TM gap above band 4 of a rectangular photonic crystal of round rods, with plane group p2mg

Light in the plane of an infinite crystal obeys −∇²E = (2πν)² εE, for the field perpendicular to the plane, where ν is 1 over the vacuum wavelength. The cell is spanned by perpendicular vectors of lengths 1 and 1.5. With centres in fractional coordinates, ε = 12 in discs of radius 0.13 centred at (0, 1/2) and (1/2, 1/2); ε = 12 in discs of radius 0.09 centred at (1/4, 0.1) and (3/4, 0.9); and ε = 2 elsewhere. Bound max ν₄(k) and min ν₅(k) over the Brillouin zone.

Bounds, including that on |k|, are rounded outwards (lower ones down, upper ones up). So are the percentages that bound gap/midgap, which come from the printed bounds on ν.

Wave vectors are listed in the reciprocal basis, so exp(2πi G·r) is periodic for integers G = (h, j), and |G|² = h² + (4/9)j². The discs fill f = 2×π×0.13²/1.5 ≈ 0.07079 and 2×π×0.09²/1.5 ≈ 0.03393 of the cell. So ε has mean 3.047 and Fourier coefficients 10 × Σ f F S, where F = 2J₁(x)/x at x = 2π|G| × radius, and S is the mean of exp(−2πi G·r) over the centres. These are the first few, with each entry calculated from unrounded values:

G | G² | x | F | S | coefficient
(0, 1) | 4/9 | 0.54, 0.38 | 0.963, 0.982 | −1, 0.809 | −0.412
(1, 0) | 1 | 0.82, 0.57 | 0.919, 0.961 | 0, 0 | 0
(1, 1) | 13/9 | 0.98, 0.68 | 0.884, 0.943 | 0, −0.588 | −0.188
(0, 2) | 16/9 | 1.09, 0.75 | 0.859, 0.931 | 1, 0.309 | 0.706
(1, 2) | 25/9 | 1.36, 0.94 | 0.786, 0.893 | 0, −0.951 | −0.288
(2, 0) | 4 | 1.63, 1.13 | 0.702, 0.848 | 1, −1 | 0.209
(0, 3) | 4 | 1.63, 1.13 | 0.702, 0.848 | −1, −0.309 | −0.586

Write [g] for a function's matrix in the kept plane waves. Ritz's method, with [ε], gives upper bounds. By Cauchy–Schwarz, multiplication by a positive g is at least the operator that is [1/g]⁻¹ on those waves and 0 on the rest. Apply that to g = c − ε, with a constant c > 12. The omitted waves then decouple and see ε = c. So replacing [ε] by c − [1/g]⁻¹ gives lower bounds, so long as each omitted wave has |k + G|² ≥ cν².

Symmetry and time reversal leave 1/4 of the zone, a quadrilateral with corners Γ = (0, 0), Y = (0, 1/2), X = (1/2, 0) and S = (1/2, 1/2). There |k| ≤ 0.601, so c = (least omitted |G| − 0.601)²/0.65², rounded down, serves up to ν = 0.65. Where a coarse search puts the edges:

waves | next G² | c | ν₄ at Y | ν₅ at (3/8, 0) | time
15 | 4 | 4.63 | ≤ 0.508, no lower bound | ≤ 0.528, no lower bound | 4 ms
47 | 97/9 | 17 | [0.442, 0.487] | [0.504, 0.524] | 11 ms
133 | 256/9 | 53 | [0.4768, 0.4812] | [0.5206, 0.5222] | 40 ms
349 | 676/9 | 153 | [0.4798, 0.4809] | [0.52171, 0.52200] | 0.4 s

With 349 waves, the symmetry points and corners have:

k | vacuum ν² | ν₄ | ν₅
Γ | 0, 4/9 (×2), 1 (×2) | [0.434, 0.435] | [0.555, 0.557]
Y | 1/9 (×2), 1 (×2), 10/9 (×4) | [0.479, 0.481] | [0.599, 0.601]
X | 1/4 (×2), 25/36 (×4) | [0.407, 0.409] | [0.549, 0.550]
S | 13/36 (×4), 5/4 (×4) | [0.358, 0.359] | [0.599, 0.600]

The quadratic form is convex in k. So on a triangle, the top Ritz value in the centre's four lowest states is greatest at a corner, and bounds ν₄ from above. Five triangles give ν₄ ≤ 0.5031, as the worst cell keeps the better bound that the same test gave on a larger cell, from which it was cut:

corners | its ν there | bound kept from a larger cell
Γ, Y, (1/4, 1/4) | 0.4454, 0.5081, 0.4661 | 0.5031 on Γ, Y, S
Γ, X, (1/4, 1/4) | 0.4755, 0.4683, 0.4621 | –
(1/4, 1/4), Y, (1/4, 1/2) | 0.4589, 0.5007, 0.4639 | –
(1/4, 1/4), (1/4, 1/2), S | 0.4694, 0.4591, 0.3746 | –
(1/4, 1/4), X, S | 0.4707, 0.4390, 0.3757 | –

For ν₅, take the lower-bound form, replace it by its tangent in k at the centre, and add a large penalty, of rank four, on its own four lowest states there. The least eigenvalue is then at most ν₅², and concave in k, so it's least at a corner. Five triangles give ν₅ ≥ 0.5108:

corners | its ν there
Γ, Y, (1/4, 1/4) | 0.5320, 0.5773, 0.5228
Γ, (1/4, 0), (1/4, 1/4) | 0.5388, 0.5178, 0.5217
(1/4, 0), X, (1/4, 1/4) | 0.5108, 0.5140, 0.5283
(1/4, 1/4), Y, S | 0.5353, 0.5748, 0.5484
(1/4, 1/4), X, S | 0.5217, 0.5139, 0.5785

Now bisect the worst cell repeatedly, each half keeping its parent's bound if that is better.

triangles | max ν₄ ≤ | min ν₅ ≥ | gap/midgap ≥ | time
2 + 2 | 0.5248 | 0.4535 | not proved | 0.2 s
5 + 5 | 0.5031 | 0.5108 | 1.5% | 0.5 s
20 + 20 | 0.4810 | 0.5184 | 7.4% | 2.4 s
80 + 80 | 0.4809 | 0.5189 | 7.6% | 9.7 s

So 0.4809 < ν < 0.5189 has no TM mode. Conversely ν₄ ≥ 0.4798 at Y and ν₅ ≤ 0.5193 at (21/64, 0), which encloses both edges and limits the ratio to 8.0%. Before rounding, the cutoff's uncertainty in those two levels makes up nearly all of the enclosures' combined width. Those two Ritz states hold 71% and 18% of their electric energy where ε = 12.

TE modes fill this gap: band 4 runs from below 0.401 at S to above 0.624 at Y.

With 147 waves and other sizes:

radius | max ν₄ | min ν₅
0.115, 0.075 | [0.510, 0.518] | [0.527, 0.530]
0.125, 0.085 | [0.486, 0.493] | [0.520, 0.524]
0.135, 0.095 | [0.464, 0.470] | [0.512, 0.516]
0.145, 0.105 | [0.444, 0.450] | [0.503, 0.507]

Raising ε anywhere lowers every frequency, so 0.493 < ν < 0.512 stays free of TM modes even if each radius errs independently by up to 0.005.